Electrons at fillings 2/11, 1/3 and 1/2 of a Landau level that is 75% n = 1 and 25% n = 0, with softened Coulomb repulsion

Spin-polarized electrons on the infinite plane are confined to a Landau level that is 75% n = 1 and 25% n = 0, with ν particles per flux quantum. Lengths are in magnetic lengths ℓ, and energies in e²/ℓ. The Coulomb law is softened over a length 1.5. The pair potential is v(r) = 1/√(r² + 2.25), with transform v̂(k) = 2π exp(−1.5k)/k. The level's form factor is F = 1 − (3/8)x, with x = k². We bound ε, the least interaction energy per particle less the uniform mean field, in this projected model.

Bounds are rounded outwards: lower ones and their terms down, and upper ones (the trial states' energies) up. Gaps and percentages come from the printed numbers.

The guiding centres Rⱼ have a structure factor s = ⟨|Σⱼ exp(ik·Rⱼ)|²⟩/N ≥ 0, averaged over angles and without the mean density's peak. Write x = k² and [f] = ∫s f exp(−x/2) dx. A particle has on average aₘ = 2ν − 2(−1)ᵐ + [Lₘ] ≥ 0 partners of relative angular momentum m, with Laguerre's Lₘ(x). The statistics make aₘ = 0 for even m. With U = (1 − (3/8)x)² v̂/(4π), ε = ε₀ + [U]/2, where ε₀ = −½∫U exp(−x/2) dx = −0.20915, rounded down. Since s ≥ 0, any W ≤ U has [W] ≤ [U]. A certificate is a W whose moment the constraints bound from below. Interval arithmetic proves each inequality for all x > 0.

Those are the pair constraints. For three-fermion operators O, ⟨O†O + OO†⟩ ≥ 0 gives matrix conditions on the same unknowns. T2 is for a pair with odd m and a hole with angular momentum j about it, up to some m + j. Its diagonal is aₘ/4 + [ψ] ≥ 1, where ψ = 2(i!/(i + l)!) xˡ Lᵢ⁽ˡ⁾(x)² exp(−x/2), i = min(m, j) and l = |m − j|. T1 is for three particles, up to some total angular momentum, and starts with 3a₁ + a₃ ≥ 16 − 16/(3ν).

ν = 2/11.
W = 0.0572L₀ + 0.0359L₁ + 0.0209L₂ + 0.0109L₃ + 0.0045L₄ + 0.0015L₅ = 0.1309 − 0.1359x + 0.0956x²/2 − 0.0439x³/6 + 0.012x⁴/24 − 0.0015x⁵/120 ≤ U

x | 0.5 | 1 | 1.4 | 2 | 4 | 5.4 | 7 | 10
U | 0.1616 | 0.0436 | 0.0162 | 0.0026 | 0.0031 | 0.0069 | 0.0094 | 0.0104
W | 0.0740 | 0.0360 | 0.0161 | −0.0006 | −0.0010 | 0.0065 | 0.0026 | −0.0148

So [W] = 0.0686 − 0.2618ν + 0.0359a₁ + 0.0109a₃ + 0.0015a₅, and ε ≥ −0.20915 + 0.01050 = −0.19865.

ν = 1/3. Use T2 for m = 1 and j = 2, with ψ = x(2 − x)² exp(−x/2). The optimum with pair constraints alone violates it, with a₁/4 + [ψ] = 0.852.
W = 0.00856L₀ + 0.00548L₁ + 0.00109L₂ − 0.00005L₄ + 0.00392ψ = 0.01508 − 0.00746x + 0.00079x²/2 + 0.0002x³/6 − 0.00005x⁴/24 + 0.00392ψ ≤ U

x | 0.5 | 1 | 2.4 | 4 | 7 | 10 | 13.7
U | 0.1616 | 0.0436 | 0.0003 | 0.0031 | 0.0094 | 0.0104 | 0.0090
W | 0.0149 | 0.0104 | 0.0003 | 0.0016 | 0.0094 | 0.0094 | 0.0071

So [W] = 0.01216 − 0.03016ν + 0.0045a₁ + 0.00392(a₁/4 + [ψ] − 1), and ε ≥ −0.20915 + 0.00105 = −0.20810.

ν = 1/2.
W = 0.01027L₀ + 0.00525L₁ + 0.00317L₂ + 0.00175L₃ = 0.02044 − 0.01684x + 0.00842x²/2 − 0.00175x³/6 ≤ U

x | 0.5 | 1 | 2.5 | 4 | 6.3 | 10 | 15
U | 0.1616 | 0.0436 | 0.0001 | 0.0031 | 0.0086 | 0.0104 | 0.0083
W | 0.0130 | 0.0075 | 0.0001 | 0.0018 | 0.0085 | −0.0186 | −0.2693

So [W] ≥ 0.00177 + 0.00175(3a₁ + a₃ − 16/3), and ε ≥ −0.20915 + 0.00088 = −0.20827.

Upper bounds come from Hartree–Fock states. Uniform occupation gives νε₀, and each density wave adds its direct energy less its exchange.

State | ν = 2/11 | ν = 1/3 | ν = 1/2
uniform occupation | −0.0380 | −0.0697 | −0.1045
stripes | −0.1626 (period 5.9) | −0.1806 (period 5.1) | −0.1896 (period 4.9)
triangular Wigner crystal | −0.1866 | −0.1925 | −0.1931
triangular crystal of 2-particle bubbles | −0.1536 | −0.1867 | −0.1938
triangular crystal of 3-particle bubbles | – | −0.1712 | −0.1909

Optimized lower bounds follow, first from the pair constraints up to a given m, and last with one group of them left out.

Constraints | ν = 2/11 | ν = 1/3 | ν = 1/2 | Time
s ≥ 0 alone | −0.2092 | −0.2092 | −0.2092 | –
m ≤ 1 | −0.2090 | −0.2092 | −0.2092 | 0.03 s
m ≤ 3 | −0.2029 | −0.2087 | −0.2090 | 0.04 s
m ≤ 5 | −0.1986 | −0.2087 | −0.2088 | 0.04 s
m ≤ 7 | −0.1973 | −0.2087 | −0.2088 | 0.06 s
m ≤ 11 | −0.1971 | −0.2085 | −0.2087 | 0.1 s
m ≤ 15 | −0.1970 | −0.2084 | −0.2087 | 0.1 s
m ≤ 19 | −0.1970 | −0.2084 | −0.2087 | 0.1 s
pairs and T1 to 15 | −0.1970 | −0.2084 | −0.2071 | 0.2 s
pairs and T2 to 4 | −0.1970 | −0.2081 | −0.2087 | 0.1 s
pairs and T2 to 10 | −0.1969 | −0.2064 | −0.2071 | 0.4 s
pairs and T1 to 15 and T2 to 16 | −0.1966 | −0.2051 | −0.2060 | 1.6 s
m ≤ 19 without the statistics' zeros | −0.1970 | −0.2086 | −0.2090 | –
m ≤ 19 without aₘ ≥ 0 | −0.2084 | −0.2086 | −0.2087 | –

With gaps relative to the best trial state's gain over uniform occupation:
At ν = 2/11, −0.1966 ≤ ε ≤ −0.1866 (6.7%); T1 and T2 close 3.8% of the gap that pairs leave.
At ν = 1/3, −0.2051 ≤ ε ≤ −0.1925 (10%); T1 and T2 close 21% of the gap that pairs leave.
At ν = 1/2, −0.2060 ≤ ε ≤ −0.1938 (14%); T1 and T2 close 18% of the gap that pairs leave.

The first amplitudes at the relaxations' optima are uncertified, and 0 means under 0.0005.

m | 1 | 3 | 5 | 7
pseudopotential Vₘ | 0.329 | 0.256 | 0.210 | 0.182
ν = 2/11: aₘ with pair constraints | 0 | 0 | 0 | 0
with T1 and T2 | 0 | 0 | 0 | 0.58
in the best trial state | 0.01 | 0.09 | 0.46 | 1.09
ν = 1/3: aₘ with pair constraints | 0 | 0.39 | 4.92 | 0.94
with T1 and T2 | 0 | 1.63 | 1.99 | 0.76
in the best trial state | 0.28 | 1.40 | 2.08 | 1.52
ν = 1/2: aₘ with pair constraints | 0.83 | 1.77 | 4.59 | 1.72
with T1 and T2 | 0.84 | 2.81 | 2.06 | 1.45
in the best trial state | 1.45 | 1.64 | 2.28 | 2.47